A one-dimensional cluster A₂B₂ with contact forces

The real line holds two bosons A of mass 4 and two bosons B of mass 1. H = Σpᵢ²/2mᵢ + Σgᵢⱼδ(xᵢ − xⱼ) over six pairs (ħ = 1), where g(AA) = −2, g(AB) = −2 and g(BB) = 1. Is A₂B₂ stable, and where is the bottom E of its spectrum?

Decimal bounds, including those on the margin of stability, are rounded outwards (lower ones down, upper ones up). Percentages come from the printed bounds.

A pair of reduced mass μ has the cusp exp(−κ|x|), with κ = −μg: κ(AA) = 2 × 2 = 4, κ(AB) = 2 × 4/5 = 8/5 and κ(BB) = −1 × 1/2 = −1/2. So A₂ is bound at −½ × 4 × 2 = −4 and AB is bound at −½ × 8/5 × 2 = −8/5.

Hall–Post: the internal kinetic energy is the sum of the pairs' relative ones with weights (mᵢ + mⱼ)/10, and each weight divides that pair's energy. Dropping the BB repulsion leaves E ≥ −4/(4/5) − 4 × (8/5)/(1/2) = −89/5 = −17.8000.

Barta: E is at least the least Hψ/ψ of any positive ψ. The product ψ of the six cusps cancels every δ, and decays in each gap at the rate a = Σκ of the pairs spanning it. With vᵢ = −∂ᵢ ln ψ/mᵢ, the four orderings up to reflection have
ordering | a | v | Hψ/ψ = −Σ½mv² | probability
AABB | 36/5, 32/5, 27/10 | −9/5, 1/5, 37/10, 27/10 | −162/25 − 2/25 − 1369/200 − 729/200 = −341/20 | 201/685
ABAB | 36/5, 67/10, 27/10 | −9/5, 1/2, 1, 27/10 | −162/25 − 1/8 − 2 − 729/200 = −49/4 | 192/685
ABBA | 36/5, 67/10, 36/5 | −9/5, 1/2, −1/2, 9/5 | −162/25 − 1/8 − 1/8 − 162/25 = −1321/100 | 36/685
BAAB | 27/10, 67/10, 27/10 | −27/10, −1, 1, 27/10 | −729/200 − 2 − 2 − 729/200 = −1129/100 | 256/685
The least value, in AABB, proves E ≥ −341/20 = −17.0500. The probabilities go as 1/Πa, halved for ABBA and BAAB with no separate mirror image, and averaging gives E ≤ −182897/13700 ≤ −13.3501.

The v need not be a gradient. Squaring ∂ᵢ + mᵢvᵢ proves E ≥ −max Σ½mv² whenever the separation speeds of two neighbours, before and after their exchange, add up to at least −2g: 4 for AA, 4 for AB and −2 for BB. The optimum rounds to this, with v reversed and negated in mirror images.
ordering | v | Σ½mv²
AABB | −1.68, 0.32, 3.23, 2.23 | 13.5525
ABAB | −1.86, 0.05, 1.14, 2.82 | 13.49585
ABBA | −1.82, 0.5, −0.5, 1.82 | 13.4996
BAAB | −3.09, −1, 1, 3.09 | 13.5481
In AABB, for instance, AA has 2 × 2 = 4, AB has 2.91 + 1.09 = 4 with ABAB and BB has 2 × (−1) = −2. Hence E ≥ −13.5525.

For an upper bound, let the rate in a gap depend freely on the two groups that it separates: a = 7.2 for A–AB₂, 2.8 for B–A₂B, 6 for A₂–B₂ and 7 for AB–AB.
ordering | probability | v | Σ½mv² | contacts Σga
AABB | 0.3199 | −1.8, 0.3, 3.2, 2.8 | 15.70 | −14.4 − 12 + 2.8 = −23.6
ABAB | 0.2742 | −1.8, 0.2, 1.05, 2.8 | 12.63 | −14.4 − 14 − 5.6 = −34
ABBA | 0.0533 | −1.8, 0.2, −0.2, 1.8 | 13.00 | −14.4 + 7 − 14.4 = −21.8
BAAB | 0.3526 | −2.8, −1.05, 1.05, 2.8 | 12.25 | −5.6 − 14 − 5.6 = −25.2
The unrounded entries give E ≤ −13.4233, and sums of 3, 8 and 24 such functions, with identical particles told apart and then symmetrized, give −13.4420, −13.4622 and −13.4679 (1.1 s).

Against E ≤ −13.4679, relative gaps are 32% for Hall–Post, 27% for Barta and 0.49% for the unrounded v, whose bound is −13.5333 (10 ms). Dropping the BB repulsion lowers that to −14.856. Uncertified, the optimum's multipliers (and the trial state) give probability 0.321 (0.336) to BAAB, 0.361 (0.336) to AABB and 0.266 (0.276) to ABAB, the trial state's three likeliest orderings, while ⟨δ⟩ is 4.70 (4.72) for AA, 2.35 (2.34) for AB and 1.15 (1.23) for BB.

The same bound on the fragments gives thresholds of at least −9.3540 for B + A₂B, −4 for A₂ + B₂, −16/5 for AB + AB and at least −2.6142 for A + AB₂. So A₂B₂ is stable, by at least 4.1139, or about 31% of |E|.